A sum of squares for the transverse-field Ising model on an open chain of seven sites

Each site has a spin ½ with Pauli matrices X, Y, Z, and a string is a product of these. Enclose the lowest eigenvalue E₀ of
  (a) H = −2Z₁Z₂ − 4Z₂Z₃ − 2Z₃Z₄ − 2Z₄Z₅ − 4Z₅Z₆ − 2Z₆Z₇ − X₁ − 2X₂ − 2X₃ − 2X₄ − 2X₅ − 2X₆ − X₇
  (b) H = 3Z₁Z₂ + Z₂Z₃ + Z₃Z₄ + Z₄Z₅ + Z₅Z₆ + 3Z₆Z₇ − X₁ − X₂ − 5X₃ − X₄ − 5X₅ − X₆ − X₇

Bounds are rounded outwards (lower ones down, upper ones up). Unless stated otherwise, percentages come from the rounded numbers as printed.

(a) Giving each term its own lowest eigenvalue, E₀ ≥ −28. The aim is to write the energy as a constant plus squares A†A, whose means cannot be negative. H is unchanged by the site permutation (1 7)(2 6)(3 5). Average the ground state over the group that this generates, and write ≃ between operators that then have equal means. Then H ≃ −4Z₁Z₂ − 8Z₂Z₃ − 4Z₃Z₄ − 2X₁ − 4X₂ − 4X₃ − 2X₄. In A†A, two strings with real coefficients leave a cross term only if they commute, and a relative factor i reverses that. Take
  A₁ = 8 − 6Z₂Z₃ − Z₃Z₄ − 6X₃ − 3iY₃Z₄ + Z₂Z₄
    A₁†A₁ = 147 − 98Z₂Z₃ − 64Z₃Z₄ − 90X₃ + 28Z₂Z₄ + 24Z₂X₃Z₄
  A₂ = 9 − 3Z₁Z₂ − 6Z₂Z₃ − 5X₂ + 2iY₃Z₄
    A₂†A₂ = 155 − 54Z₁Z₂ − 108Z₂Z₃ − 90X₂ + 36Z₁Z₃ − 24Z₂X₃Z₄
  A₃ = 9 − 4Z₁Z₂ − 5X₁ − 4Z₁Z₃
    A₃² = 138 − 72Z₁Z₂ − 90X₁ − 72Z₁Z₃ + 32Z₂Z₃
  A₄ = 5 − 2Z₄Z₅ − 3X₄ − 2Z₄Z₆
    A₄² = 42 − 20Z₄Z₅ − 30X₄ − 20Z₄Z₆ + 8Z₅Z₆ ≃ 42 − 20Z₃Z₄ − 30X₄ − 20Z₂Z₄ + 8Z₂Z₃
Let W = 4A₁†A₁ + 4A₂†A₂ + 2A₃² + 5A₄², and compare it with the energy term by term:
operator | coefficient in W | in 90H
Z₁Z₂ | 4·(−54) + 2·(−72) = −360 | −360
Z₂Z₃ | 4·(−98) + 4·(−108) + 2·32 + 5·8 = −720 | −720
Z₃Z₄ | 4·(−64) + 5·(−20) = −356 | −360
X₁ | 2·(−90) = −180 | −180
X₂ | 4·(−90) = −360 | −360
X₃ | 4·(−90) = −360 | −360
X₄ | 5·(−30) = −150 | −180
Z₂Z₄ | 4·28 + 5·(−20) = 12 | 0
Z₂X₃Z₄ | 4·24 + 4·(−24) = 0 | 0
Z₁Z₃ | 4·36 + 2·(−72) = 0 | 0
1 | 4·147 + 4·155 + 2·138 + 5·42 = 1694 | 0
So 90H ≃ W − 1694 − 4Z₃Z₄ − 30X₄ − 12Z₂Z₄. As ⟨W⟩ ≥ 0 and no string's mean exceeds 1 in size, E₀ ≥ (−1694 − 4 − 30 − 12)/90 = −58/3 ≥ −19.3334.

For an upper bound, take these blocks side by side (unnormalized, with Z = 1 on ↑):
  |↑⟩ + 4|↓⟩ on site 1, with ⟨X₁⟩ = 8/17, ⟨Z₁⟩ = −15/17
  |↑↑⟩ + |↑↓⟩ + |↓↑⟩ + 6|↓↓⟩ on sites 2 and 3, with ⟨X₂⟩ = ⟨X₃⟩ = 14/39, ⟨Z₂⟩ = ⟨Z₃⟩ = −35/39, ⟨Z₂Z₃⟩ = 35/39
  |↑⟩ + 4|↓⟩ on site 4, with ⟨X₄⟩ = 8/17, ⟨Z₄⟩ = −15/17
  |↑↑⟩ + |↑↓⟩ + |↓↑⟩ + 6|↓↓⟩ on sites 5 and 6, with ⟨X₅⟩ = ⟨X₆⟩ = 14/39, ⟨Z₅⟩ = ⟨Z₆⟩ = −35/39, ⟨Z₅Z₆⟩ = 35/39
  |↑⟩ + 4|↓⟩ on site 7, with ⟨X₇⟩ = 8/17, ⟨Z₇⟩ = −15/17
A term's mean is the product of its parts' means in the blocks. This gives ⟨H⟩ = −2·(−15/17)·(−35/39) − 4·(35/39) − 2·(−35/39)·(−15/17) − 2·(−15/17)·(−35/39) − 4·(35/39) − 2·(−35/39)·(−15/17) − 8/17 − 2·(14/39) − 2·(14/39) − 2·(8/17) − 2·(14/39) − 2·(14/39) − 8/17 ≤ −18.2684.

Hence −19.3334 ≤ E₀ ≤ −18.2684, a gap of 5.8% of the trial energy's depth below the spectrum's mean (at 0). Numerically (uncertified) E₀ ≈ −18.5399, so the lower bound has 75% of the slack. Of the unrounded lower bound's slack in the ground state, in shares rounded to add up, the squares in turn hold 16%, 29%, 11%, 19%, and the leftover terms 25%.

(b) Term by term, E₀ ≥ −25. Average as before. Then H ≃ 6Z₁Z₂ + 2Z₂Z₃ + 2Z₃Z₄ − 2X₁ − 2X₂ − 10X₃ − X₄. Take
  A₁ = 6 − 5X₄ − 2Z₂Z₄
    A₁² = 65 − 60X₄ − 24Z₂Z₄
  A₂ = 5 − 5X₃ + iZ₂Y₃ + iY₃Z₄
    A₂†A₂ = 52 − 50X₃ + 10Z₂Z₃ + 10Z₃Z₄ + 2Z₂Z₄
  A₃ = 10 + 9Z₁Z₂ − 3X₁ − 3X₂
    A₃² = 199 + 180Z₁Z₂ − 60X₁ − 60X₂ + 18X₁X₂
Let W = A₁² + 12A₂†A₂ + 2A₃²:
operator | in W | in 60H
Z₁Z₂ | 2·180 = 360 | 360
Z₂Z₃ | 12·10 = 120 | 120
Z₃Z₄ | 12·10 = 120 | 120
X₁ | 2·(−60) = −120 | −120
X₂ | 2·(−60) = −120 | −120
X₃ | 12·(−50) = −600 | −600
X₄ | −60 | −60
Z₂Z₄ | −24 + 12·2 = 0 | 0
X₁X₂ | 2·18 = 36 | 0
1 | 65 + 12·52 + 2·199 = 1087 | 0
So 60H ≃ W − 1087 − 36X₁X₂. Thus E₀ ≥ (−1087 − 36)/60 = −1123/60 ≥ −18.7167.

For an upper bound, take these blocks side by side:
  |↑↑↑⟩ + |↑↑↓⟩ + 4|↑↓↑⟩ + 3|↑↓↓⟩ + 3|↓↑↑⟩ + 4|↓↑↓⟩ + |↓↓↑⟩ + |↓↓↓⟩ on sites 1, 2 and 3, with ⟨X₁⟩ = ⟨X₂⟩ = 14/27, ⟨X₃⟩ = 26/27, ⟨Z₃⟩ = 0, ⟨Z₁Z₂⟩ = −23/27, ⟨Z₂Z₃⟩ = −7/27
  4|↑↑⟩ + 5|↑↓⟩ + 5|↓↑⟩ + 4|↓↓⟩ on sites 4 and 5, with ⟨X₄⟩ = ⟨X₅⟩ = 40/41, ⟨Z₄⟩ = ⟨Z₅⟩ = 0, ⟨Z₄Z₅⟩ = −9/41
  |↑↑⟩ + 3|↑↓⟩ + 3|↓↑⟩ + |↓↓⟩ on sites 6 and 7, with ⟨X₆⟩ = ⟨X₇⟩ = 3/5, ⟨Z₆⟩ = 0, ⟨Z₆Z₇⟩ = −4/5
This gives ⟨H⟩ = 3·(−23/27) − 7/27 − 9/41 + 3·(−4/5) − 14/27 − 14/27 − 5·(26/27) − 40/41 − 5·(40/41) − 3/5 − 3/5 ≤ −18.3398.

Hence −18.7167 ≤ E₀ ≤ −18.3398, a gap of 2.1% of the trial energy's depth below the spectrum's mean (at 0). Numerically E₀ ≈ −18.5779, so the upper bound has 63% of the slack. The squares hold 52%, 17%, 19%, and the leftover terms 12%.